Temple's bound for an excited level of H₈⁷⁺ as a piece of the triangular lattice

Nuclei 1–8, each of charge 1, are fixed in the xy plane at (0,2), (1,1), (1,3), (2,2), (3,1), (3,3), (4,0) and (4,4), with x in units of 0.6 and y in units of 0.6√3. An electron in ℝ³, at distances r₁, …, r₈ from them, has H = −½Δ − 1/r₁ − … − 1/r₈ in atomic units. We enclose the lowest level E that transforms like y under C₂v, about the centroid, from a trial function's mean ⟨H⟩ and variance σ².

Bounds are rounded outwards (lower ones down, upper ones up), and gaps come from the printed numbers. Each basis's ⟨H⟩ and Eckart's numerator are rounded up, and ρ and Eckart's denominator down.

The point group C₂v makes the sites within {2,3}, {5,6} and {7,8} equivalent. The distances, which the sums use unrounded, are
site | to 1 | to 2 | to 3 | to 4 | to 5 | to 6 | to 7 | to 8 | others' charge/distance, summed
1 | 0 | 1.2 | 1.2 | 1.2 | 2.08 | 2.08 | 3.17 | 3.17 | 4.09
2 | 1.2 | 0 | 2.08 | 1.2 | 1.2 | 2.4 | 2.08 | 3.6 | 4.16
4 | 1.2 | 1.2 | 1.2 | 0 | 1.2 | 1.2 | 2.4 | 2.4 | 5.00
5 | 2.08 | 1.2 | 2.4 | 1.2 | 0 | 2.08 | 1.2 | 3.17 | 4.19
7 | 3.17 | 2.08 | 3.6 | 2.4 | 1.2 | 3.17 | 0 | 4.16 | 2.88

All trial functions below have E's symmetry. If ρ is at most the next level of that symmetry, then ⟨(H−E)(H−ρ)⟩ ≥ 0, so E ≥ ⟨H⟩ − σ²/(ρ − ⟨H⟩) once ⟨H⟩ < ρ. Birman–Schwinger with N Sturmian shells on each of the 8 sites and a bounded tail certifies these floors under the first three such levels:
N | lowest | second | third | time
2 | −6.02 | −5.65 | −5.38 | 60 ms
4 | −4.53 | −3.62 | −3.02 | 60 ms
6 | −4.36 | −3.32 | −2.62 | 0.1 s
8 | −4.33 | −3.27 | −2.56 | 0.4 s
12 | −4.320 | −3.252 | −2.534 | 4.6 s
So take ρ = −3.26.

As a first trial function u, add up
9e^(−1.5rᵢ²) + 2e^(−10rᵢ²) for i = 2, and its negative for i = 3;
4e^(−0.3rᵢ²) + 10e^(−1.5rᵢ²) + 3e^(−10rᵢ²) for i = 5, and its negative for i = 6;
−e^(−0.3rᵢ²) + e^(−1.5rᵢ²) + e^(−10rᵢ²) for i = 7, and its negative for i = 8.
With T = −½Δ and V = T − H, normalized u has ⟨T⟩ = 1.611, ⟨V⟩ = 5.866, ‖Tu‖² = 5.141, 2⟨Tu,Vu⟩ = 23.724 and ⟨V²⟩ = 37.557. So ⟨H⟩ is in [−4.255, −4.254] and σ² = ‖Hu‖² − ⟨H⟩² ≈ 5.141 − 23.724 + 37.557 − 18.103, from unrounded integrals, is at most 0.872, which gives E ≥ −4.255 − 0.872/0.994 ≥ −5.14.

Now give each site Gaussians with exponents 0.03×2.5ʲ, j = 0–32 for s, 0–16 for p, 0–7 for d and 2–5 for f, and keep their combinations of that symmetry; the interval integrals take 102 s. Temple uses the Ritz vector, and Lehmann's bound is Temple's maximized over the basis, which grows in j or in angular momentum, whichever gives the smaller σ². The split is the percentage of σ² within 0.06 of a site, from 0.06 to 0.6, and beyond 0.6 (uncertified).
basis | size | ⟨H⟩ | σ² ≤ | split | Temple | Lehmann | its gap/(−E)
s, j≤4 | 15 | −4.238 | 1.20 | 32/52/16 | −5.47 | −5.32 | 25%
s, j≤7 | 24 | −4.273 | 0.620 | 59/24/17 | −4.89 | −4.80 | 12%
s, j≤11 | 36 | −4.274 | 0.271 | 29/33/38 | −4.55 | −4.48 | 4.8%
sp, j≤11 | 132 | −4.3156 | 0.0789 | 93/5/2 | −4.391 | −4.389 | 1.7%
sp, j≤16 | 187 | −4.3156 | 0.0125 | 65/22/13 | −4.328 | −4.327 | 0.26%
sp, j≤21 | 202 | −4.31562 | 0.00536 | 18/51/31 | −4.3207 | −4.3200 | 0.10%
spd, j≤21 | 290 | −4.315871 | 0.00101 | 79/12/9 | −4.31683 | −4.31677 | 0.021%
spd, j≤26 | 305 | −4.315871 | 0.000323 | 34/38/28 | −4.31618 | −4.31611 | 0.0055%
spdf, j≤26 | 369 | −4.3158777 | 0.000116 | 74/15/11 | −4.315988 | −4.315976 | 0.0023%
spdf, j≤32 | 387 | −4.3158777 | 4.01×10⁻⁵ | 24/44/32 | −4.315916 | −4.315906 | 0.00066%
In the last row Temple's bound is 4.01×10⁻⁵/1.06 ≈ 3.8×10⁻⁵ under ⟨H⟩, and beats the Sturmian floor −4.320.

Raising the top exponent from 715 to 69849 divides σ² by 6.3 and lifts Temple's bound by 0.063, while the unrounded ⟨H⟩ moves by 4×10⁻⁶. A missing cusp costs variance in proportion to (charge × ψ)² at the site. The best ψ has |ψ| < 0.0001 at {1}, |ψ| = 0.50 at {2,3}, |ψ| < 0.0001 at {4}, |ψ| = 0.54 at {5,6} and |ψ| = 0.17 at {7,8}, which, counting every site, predicts shares of <1%, 44%, <1%, 51% and 5%; within 0.06 of the sites, the row sp, j≤11 has <1%, 44%, <1%, 51% and 5%.

Leaving out some of the 387 functions moves the two unrounded bounds as follows:
left out | ⟨H⟩ rises by | Lehmann falls by
j>11 | 3.9×10⁻⁶ | 0.069
exponents up to 0.075 | 1.4×10⁻⁷ | 6.6×10⁻⁷
p | 0.00049 | 0.012
d | 6.6×10⁻⁵ | 0.0011
f | 5.9×10⁻⁶ | 0.00013
those on {1} | 5.9×10⁻⁵ | 0.0011
those on {2,3} | 0.014 | 0.019
those on {4} | 0.00030 | 0.0072
those on {5,6} | 0.017 | 0.055
those on {7,8} | 0.0015 | 0.0030

The second level's floor from N = 2, −5.65, is under E itself and can't serve as ρ. With ρ = −3.62 from N = 4, Temple's last gap would be 5.8×10⁻⁵ in place of 3.8×10⁻⁵. Lehmann's method with two levels under ρ = −2.54 gives E ≥ −4.315895. Its floor for the second level of this symmetry, with the second Ritz value, puts that level in [−3.245942, −3.245910], which is [1.069935, 1.069985] above E. By Eckart's inequality, at most (⟨H⟩ − E)/(ρ − E) ≤ 1.8×10⁻⁵/1.05 ≤ 1.8×10⁻⁵ of the last Ritz vector's squared norm lies outside the true state. Altogether −4.315895 ≤ E ≤ −4.3158777.